A sum of squares for two coupled anharmonic coordinates

(a) A particle in two dimensions has H = −∇² + V with V = 4x⁴ + 9x²y² + 9y⁴ − y²/4 (ħ²/2m = 1). E₀ is its lowest energy. Enclose E₀ between a sum of squares and a Gaussian.
(b) As in (a), with V = 4x⁴ + 9x²y² + 9y⁴ − y².
(c) As in (a), with V = 4x⁴ + 9x²y² + 9y⁴ − 4y².

Bounds are rounded outwards (lower ones down, upper ones up). Gaps and percentages come from the rounded numbers as printed.

(a) For any real vector field W, H = ΣAᵢ†Aᵢ + U with Aᵢ = ∂ᵢ + Wᵢ and U = V + div W − |W|². So E₀ ≥ min U.

W = (2x, 2y) has div W = 4 and |W|² = 4x² + 4y², so
  U = 4x⁴ + 9x²y² + 9y⁴ − 4x² − 17y²/4 + 4
    = 4(x² + 9y²/8 − 1/2)² + (63/16)(y² + 2/63)² + 755/252
and E₀ ≥ 755/252 > 2.99.

W = (2x, 5y/2) has div W = 9/2 and |W|² = 4x² + 25y²/4, so
  U = 4x⁴ + 9x²y² + 9y⁴ − 4x² − 13y²/2 + 9/2
    = 4(x² + 9y²/8 − 1/2)² + (63/16)(y² − 16/63)² + 409/126
and E₀ ≥ 409/126 > 3.24.

Upper bound. Let ψ² be Gaussian with variances (α, β) and mean 0, so that its kinetic energy is 1/(4α) + 1/(4β). Here ⟨V⟩ = 12α² + 9αβ + 27β² − β/4. With α = 1/5 and β = 3/20, E₀ ≤ (5/4 + 5/3) + (12/25 + 27/100 + 243/400 − 3/80) = 1271/300 < 4.24.

So 3.24 ≤ E₀ ≤ 4.24, a gap of 24% of the zero-point energy (4.17). Numerically (uncertified) E₀ ≈ 4.164. On the same scale the lower bounds 2.99 and 3.24 miss it by 28% and 22%, and the upper by 1.8%.

(b) W = (2x, 2y) has div W = 4 and |W|² = 4x² + 4y², so
  U = 4x⁴ + 9x²y² + 9y⁴ − 4x² − 5y² + 4
    = 4(x² + 9y²/8 − 1/2)² + (63/16)(y² − 4/63)² + 188/63
and E₀ ≥ 188/63 > 2.98.

Upper bound. Here ⟨V⟩ = 12α² + 9αβ + 27β² − β. With α = 1/6 and β = 1/6, E₀ ≤ (3/2 + 3/2) + (1/3 + 1/4 + 3/4 − 1/6) = 25/6 < 4.17.

So 2.98 ≤ E₀ ≤ 4.17, a gap of 29% of the zero-point energy (4.07). Numerically (uncertified) E₀ ≈ 4.039. On the same scale the lower bound misses it by 26%, and the upper by 3.2%.

(c) W = (2x, 2y) has div W = 4 and |W|² = 4x² + 4y², so
  U = 4x⁴ + 9x²y² + 9y⁴ − 4x² − 8y² + 4
    = 4(x² + 9y²/8 − 1/2)² + (63/16)(y² − 4/9)² + 20/9
and E₀ ≥ 20/9 > 2.22.

Upper bound. Here ⟨V⟩ = 12α² + 9αβ + 27β² − 4β. With α = 1/6 and β = 1/6, E₀ ≤ (3/2 + 3/2) + (1/3 + 1/4 + 3/4 − 2/3) = 11/3 < 3.67.

So 2.22 ≤ E₀ ≤ 3.67, a gap of 37% of the zero-point energy (3.94). Numerically (uncertified) E₀ ≈ 3.497. On the same scale the lower bound misses it by 32%, and the upper by 4.4%.